The mean square radius and mean inverse square radius of a valence electron in Hellmann's pseudopotential, for l = 1

One particle moves in the 3D continuum with H = −½∇² + V, where V = −1/r + exp(−r)/(2r). Its lowest state with angular momentum l = 1 is ψ, with energy E₀. Enclose the mean square radius ⟨r²⟩ and the mean inverse square radius ⟨1/r²⟩, using trial functions that are r exp(−κr) times a polynomial of n terms. Bounds are rounded outwards. Widths are taken from the printed bounds; other table entries, intermediate steps and diagnostics use unrounded values.

The bound τ is rounded up, except where it multiplies another number. The table's energies E and the margin after “within” are rounded up too.

The core term is positive, so V ≥ −1/r, and the second l = 1 level is at least that Coulomb problem's, β = −1/18.

Take the radial trial function φ = (1 + r/3)g, with g = r exp(−3r/5). Averages over the density g²r² are [rᵏ exp(−μr)] = (324/3125)(k + 4)!/(6/5 + μ)^(k + 5). Hφ = hg, with h = −7/(15r) + 13/150 − 3r/50 + (1/(2r) + 1/6) exp(−r). The squared norm is 1 + 25/9 + 125/54 = 329/54, while [(1 + r/3)h] ≈ −7/50 − 31/450 − 7/54 − 5/12 + 972/73205 + 2592/161051 + 0.006096318 ≈ −0.719717 and [h²] ≈ 0.0852071. So E ≈ −0.11813, which before rounding leaves the variance σ² ≈ 3.0715×10⁻⁵. By Temple and Eckart, φ's angle to ψ has tan θ ≤ τ = σ/(β − E) = 0.0055421/0.062574 ≈ 0.08857.

A small angle alone does not bound an unbounded A. But expanding ⟨ψ|A|φ⟩ about either state shows that their means differ by at most τ(Δ + Δ_ψ), where Δ and Δ_ψ are the standard deviations of A in φ and ψ. For A = r², φ has ⟨A⟩ = 93250/2961 ≈ 31.49 and ⟨A²⟩ = 728125/423, so Δ = 27.01. The gap limits ψ's spread: Aψ's excited part has the energy ½⟨A′²⟩, so Δ_ψ² ≤ ⟨A′²⟩/(2(β − E)) = 31.96⟨r²⟩. The unknown X = ⟨r²⟩ then obeys X ≤ 33.88 + 0.5007√X, so X ≤ 36.93. From below, A ≥ 0 is enough (Weinhold): ⟨A⟩ ≥ ⟨ψ|A|φ⟩²/31.49 ≥ (31.49 − 0.08857×27.01)²/(31.49(1 + τ²)) ≈ 26.68.

For A = 1/r², Hardy's inequality for l = 1 gives A ≤ 8T/9. For l = 1, the kinetic energy T obeys T/2 − 1/r ≥ −1/4, so T ≤ 2(H + 1/4). The error δ = φ − ψ cos θ has ‖δ‖² ≤ τ²/(1 + τ²) = 0.007784 and, by Temple, ⟨δ|H − E₀|δ⟩ = E − E₀ ≤ σ²/(β − E) = 0.000491. So ⟨δ|T|δ⟩ ≤ 2(0.000491 + 0.00778×0.1319) ≈ 0.00304. In φ, ⟨A⟩ = 582/8225 ≈ 0.07076, and since √⟨A⟩ is a norm, cos θ √⟨A⟩ in ψ is within 0.0520 of 0.2660. That gives [0.045, 0.102].

Each row takes the round κ with the least τ, in a range set by a numerical estimate of ⟨r⟩, with round coefficients up to n = 2 and Ritz vectors beyond, all evaluated in exact rationals. The times leave out the search:
n | κ | ms | E | σ | τ | ⟨r²⟩ in φ | in ψ | ⟨1/r²⟩ in φ | in ψ
1 | 2/5 | 0.5 | −0.116098 | 0.0143 | 0.237 | 46.88 | [27.0, 68.5] | 0.05333 | [0.008, 0.143]
2 | 3/5 | 0.8 | −0.118129 | 0.00554 | 0.0886 | 31.49 | [26.6, 37.0] | 0.07076 | [0.045, 0.102]
3 | no smaller τ found | – | – | – | – | – | – | – | –
4 | 5/8 | 3 | −0.118323 | 0.000680 | 0.0109 | 34.11 | [33.4, 34.9] | 0.06900 | [0.0656, 0.0725]
6 | 2/3 | 8 | −0.118323 | 0.000122 | 0.00194 | 34.13 | [34.00, 34.26] | 0.06900 | [0.0684, 0.0696]
8 | 3/5 | 8 | −0.118323 | 5.38×10⁻⁵ | 0.000858 | 34.13 | [34.07, 34.19] | 0.06900 | [0.06873, 0.06927]
12 | 4/5 | 17 | −0.118323 | 3.92×10⁻⁶ | 6.24×10⁻⁵ | 34.1278 | [34.1239, 34.1319] | 0.068998 | [0.068978, 0.069017]

The last intervals are 0.023% and 0.057% of their middles wide. Finite differences (uncertified) give ⟨r²⟩ = 34.13 and ⟨1/r²⟩ = 0.06900, and the rest of the spectrum from −0.0536, so β keeps 97% of the gap. The worked φ's true tan θ is 0.049, against 0.089. For ⟨r²⟩, the true Δ_ψ is 30.9, against the last row's bound of 33.0.